Proving the ground-state spin of an eight-site piece of the square lattice as the repulsion varies

The sites, with one orbital each, lie on a square grid:

 1   2   3
 4   5   6   7
         8

The nine nearest-neighbour bonds are 1–2–3, 4–5–6–7, 1–4, 2–5, 3–6 and 6–8. The Hamiltonian is H = −t Σ hᵢⱼ + Σ εᵢnᵢ + U Σ nᵢ↑nᵢ↓, where hᵢⱼ = Σσ (c†ᵢσ cⱼσ + h.c.) hops along a bond. Here t = 1, so energies are in units of t. The site energy εᵢ is −2 on sites 7 and 8, and 0 elsewhere.

E(S) is the finite model's lowest energy with eight electrons and total spin S. Which spin is lowest at each point of 1.5 ≤ U ≤ 6?

Lower bounds are rounded down, intervals where the spin is proved are rounded inwards, and those that contain a crossing outwards. Percentages come from the printed intervals.

The one-electron levels are −3.009, −2.106, −2, −0.783, −0.273, 0.499, 1.191 and 2.481, so eight free electrons close a shell below a gap of 0.510. Values on a grid prove nothing in between, but each E is a minimum of functions linear in U, and so is concave. It therefore lies above the chord through any two lower bounds, between their points, and below the straight line ⟨H(U)⟩ of any one trial state, whose slope is that state's number of doubly occupied sites. The lower bounds below come from verified Cholesky factorizations (the numbers of multiplets are 1764 for S = 0 and 2352 for S = 1; 17 s in all), and the lines from the lowest state at each point, rounded upwards.

U | E(0) ≥ | line above E(0) | E(1) ≥ | line above E(1) | other spins ≥
1.5 | −12.3430 | −15.486 + 2.0954U | −12.0564 | −15.0489 + 1.9951U | −10.6218
2.5 | −10.4036 | −14.8237 + 1.7681U | −10.1787 | −14.5703 + 1.7567U | −9.4265
3 | −9.5743 | −14.181 + 1.5357U | −9.5693 | −12.7439 + 1.0583U | −8.9168
3.05 | −9.4982 | −14.0968 + 1.5078U | −9.5168 | −12.6998 + 1.0437U | −8.8692
4 | −8.4605 | −11.7148 + 0.8137U | −8.6477 | −11.8302 + 0.7957U | −8.0728
6 | −7.2311 | −9.9792 + 0.4581U | −7.4284 | −10.1979 + 0.4616U | −6.9467

The lines above E(1) from U = 4 and 6 meet at U ≈ 4.88566, at a height of −7.9427. The nearest rival chord, under E(0), is at −7.9161 there and clears both ends too, so S = 1 on that whole interval. Between U = 3 and 3.05, the chord under E(1) minus the line −14.181 + 1.5357U above E(0) goes from 0.0046 to −0.019685, which gives S = 0 from 3 up to 3.0094. Between U = 3.05 and 3, the chord under E(0) minus the line −12.6998 + 1.0437U above E(1) goes from 0.018315 to −0.0056, which gives S = 1 from 3.05 down to 3.012. The points were chosen one at a time, each near the middle of a long stretch that was still open. Using every interval's chords and the lines from its two ends, they decide this much:

point added | proved | share of the range left open
1.5 and 6 | S = 0 on (1.5, 1.76); S = 1 on (5.71, 6) | 88%
4 | S = 0 on (1.5, 1.89); S = 1 on (3.76, 6) | 42%
3 | S = 0 on (1.5, 2.15) and (2.97, 3); S = 1 on (3.1, 6) | 20%
2.5 | S = 0 on (1.5, 3); S = 1 on (3.1, 6) | 2.2%
3.05 | S = 0 on (1.5, 3.0094); S = 1 on (3.0115, 6) | 0.047%

The singlet and the triplet cross somewhere in 3.0094 ≤ U ≤ 3.0115. At U = 3 their lines' slopes are 1.5357 and 1.0583, so raising U favours the triplet.